Keeping one direction of a positive remainder for a linear-plus-quadratic potential in three dimensions

(a) A particle in three dimensions has H = −∇² + V with V = r² + 2r (ħ²/2m = 1). E₀ is its lowest energy. Compare V with a solvable potential, then improve that bound by the Cauchy–Schwarz inequality.
(b) E₀ is its lowest energy with angular momentum ℓ = 2. The rest is as in (a).
(c) E₀ is its lowest energy with angular momentum ℓ = 3. The rest is as in (a).

Bounds are rounded outwards (lower ones down, upper ones up). Percentages come from the rounded numbers as printed.

(a) The ground state has no node, so work among radial states. Here ∇²ψ = ψ″ + 2ψ′/r, with weight r².

With the Coulomb potential V₀ = −2/r, H₀ has levels eₙ = −1/(n + 1)². It has φ = e^(−r) at energy e₀ = −1 and a gap Δ = 3/4 above it. The remainder P = V − V₀ − 4 is nonnegative,
  r(V − V₀ − 4) = r³ + 2r² − 4r + 2 = 2(r − 1)² + r³ ≥ 0
and dropping it gives E₀ ≥ −1 + 4 = 3.

Keep instead P ≥ |Pφ⟩⟨Pφ|/⟨P⟩ and H₀ ≥ e₀ + Δ(1 − |φ⟩⟨φ|). Their sum exceeds e₀ by at least the lower eigenvalue δ of a 2 × 2 matrix on the span of φ and Pφ, with trace Δ + ⟨P²⟩/⟨P⟩ and determinant Δ⟨P⟩. Averaging over the normalized φ², ⟨rⁿ⁺¹⟩/⟨rⁿ⟩ = (n + 3)/2, so ⟨1/r²⟩ = 2, ⟨1/r⟩ = 1, ⟨r⟩ = 3/2, ⟨r²⟩ = 3, ⟨r³⟩ = 15/2 and ⟨r⁴⟩ = 45/2. Then
  ⟨P⟩ = ⟨r² + 2r − 4 + 2/r⟩ = 3 + 3 − 4 + 2 = 4
  ⟨P²⟩ = ⟨r⁴ + 4r³ − 4r² − 12r + 24 − 16/r + 4/r²⟩ = 45/2 + 30 − 12 − 18 + 24 − 16 + 8 = 77/2
  trace = 3/4 + (77/2)/4 = 83/8 and determinant = 3
so E₀ ≥ 3 + δ = 3 + 83/16 − √((83/16)² − 3) > 3.29. From above, φ itself gives E₀ ≤ 3 + 4 = 7.

The state ψ = e^(−a²r²/2) has ⟨rⁿ⁺²⟩/⟨rⁿ⟩ = (n + 3)/(2a²) and ⟨r⟩ = 2/(√π·a), and kinetic energy 3a²/2. So ⟨H⟩ = 3a²/2 + 3/(2a²) + 4/(√π·a), which has a minimum near a = 1.17, and a = 1 gives E₀ ≤ 3/2 + 3/2 + 4/√π = 3 + 4/√π < 5.26.

So 3.29 ≤ E₀ ≤ 5.26, a gap of 39% of the zero-point energy. Numerically (uncertified) E₀ ≈ 5.074. On the same scale the lower bounds 3.00 and 3.29 miss it by 41% and 35%, and the upper bounds 7.00 and 5.26 by 38% and 3.7%. The projection recovers 14% of what dropping P lost. Temple's inequality can't use this φ and this gap, because ⟨P⟩ ≥ Δ.

(b) Writing ψ = r²Yf(r), with Y a spherical harmonic, makes f a radial function in 7 dimensions, with ∇²f = f″ + 6f′/r and weight r⁶.

With the Coulomb potential V₀ = −12/r, H₀ has levels eₙ = −36/(n + 3)². It has φ = e^(−2r) at energy e₀ = −4 and a gap Δ = 7/4 above it. The remainder P = V − V₀ − 51/4 is nonnegative,
  r(V − V₀ − 51/4) = r³ + 2r² − 51r/4 + 12 = (r − 3/2)²(r + 5) + 3/4 ≥ 0
and dropping it gives E₀ ≥ −4 + 51/4 = 35/4.

Averaging over the normalized φ², ⟨rⁿ⁺¹⟩/⟨rⁿ⟩ = (n + 7)/4, so ⟨1/r²⟩ = 8/15, ⟨1/r⟩ = 2/3, ⟨r⟩ = 7/4, ⟨r²⟩ = 7/2, ⟨r³⟩ = 63/8 and ⟨r⁴⟩ = 315/16. Then
  ⟨P⟩ = ⟨r² + 2r − 51/4 + 12/r⟩ = 7/2 + 7/2 − 51/4 + 8 = 9/4
  ⟨P²⟩ = ⟨r⁴ + 4r³ − 43r²/2 − 27r + 3369/16 − 306/r + 144/r²⟩ = 315/16 + 63/2 − 301/4 − 189/4 + 3369/16 − 204 + 384/5 = 241/20
  trace = 7/4 + (241/20)/(9/4) = 1279/180 and determinant = 63/16
so E₀ ≥ 35/4 + δ = 35/4 + 1279/360 − √((1279/360)² − 63/16) > 9.35. From above, φ itself gives E₀ ≤ 35/4 + 9/4 = 11.

The state f = e^(−a²r²/2) has ⟨rⁿ⁺²⟩/⟨rⁿ⟩ = (n + 7)/(2a²) and ⟨r⟩ = 16/(5√π·a), and kinetic energy 7a²/2. So ⟨H⟩ = 7a²/2 + 7/(2a²) + 32/(5√π·a), which has a minimum near a = 1.12, and a = 6/5 gives E₀ ≤ 126/25 + 175/72 + 16/(3√π) < 10.48.

So 9.35 ≤ E₀ ≤ 10.48, a gap of 11% of the height above the bottom of the well. Numerically (uncertified) E₀ ≈ 10.402. On the same scale the lower bounds 8.75 and 9.35 miss it by 16% and 10%, and the upper bounds 11.00 and 10.48 by 5.7% and 0.75%. The projection recovers 36% of what dropping P lost. Temple's inequality can't use this φ and this gap, because ⟨P⟩ ≥ Δ.

(c) Writing ψ = r³Yf(r), with Y a spherical harmonic, makes f a radial function in 9 dimensions, with ∇²f = f″ + 8f′/r and weight r⁸.

With the Coulomb potential V₀ = −20/r, H₀ has levels eₙ = −100/(n + 4)². It has φ = e^(−5r/2) at energy e₀ = −25/4 and a gap Δ = 9/4 above it. The remainder P = V − V₀ − 71/4 is nonnegative,
  r(V − V₀ − 71/4) = r³ + 2r² − 71r/4 + 20 = r(r − 3/2)² + 5(r − 2)² ≥ 0
and dropping it gives E₀ ≥ −25/4 + 71/4 = 23/2.

Averaging over the normalized φ², ⟨rⁿ⁺¹⟩/⟨rⁿ⟩ = (n + 9)/5, so ⟨1/r²⟩ = 25/56, ⟨1/r⟩ = 5/8, ⟨r⟩ = 9/5, ⟨r²⟩ = 18/5, ⟨r³⟩ = 198/25 and ⟨r⁴⟩ = 2376/125. Then
  ⟨P⟩ = ⟨r² + 2r − 71/4 + 20/r⟩ = 18/5 + 18/5 − 71/4 + 25/2 = 39/20
  ⟨P²⟩ = ⟨r⁴ + 4r³ − 63r²/2 − 31r + 6321/16 − 710/r + 400/r²⟩ = 2376/125 + 792/25 − 567/5 − 279/5 + 6321/16 − 1775/4 + 1250/7 = 159207/14000
  trace = 9/4 + (159207/14000)/(39/20) = 18386/2275 and determinant = 351/80
so E₀ ≥ 23/2 + δ = 23/2 + 9193/2275 − √((9193/2275)² − 351/80) > 12.08. From above, φ itself gives E₀ ≤ 23/2 + 39/20 = 269/20 = 13.45.

The state f = e^(−a²r²/2) has ⟨rⁿ⁺²⟩/⟨rⁿ⟩ = (n + 9)/(2a²) and ⟨r⟩ = 128/(35√π·a), and kinetic energy 9a²/2. So ⟨H⟩ = 9a²/2 + 9/(2a²) + 256/(35√π·a), which has a minimum near a = 1.11, and a = 7/6 gives E₀ ≤ 49/8 + 162/49 + 1536/(245√π) < 12.97.

So 12.08 ≤ E₀ ≤ 12.97, a gap of 6.9% of the height above the bottom of the well. Numerically (uncertified) E₀ ≈ 12.912. On the same scale the lower bounds 11.50 and 12.08 miss it by 11% and 6.4%, and the upper bounds 13.45 and 12.97 by 4.2% and 0.45%. The projection recovers 41% of what dropping P lost.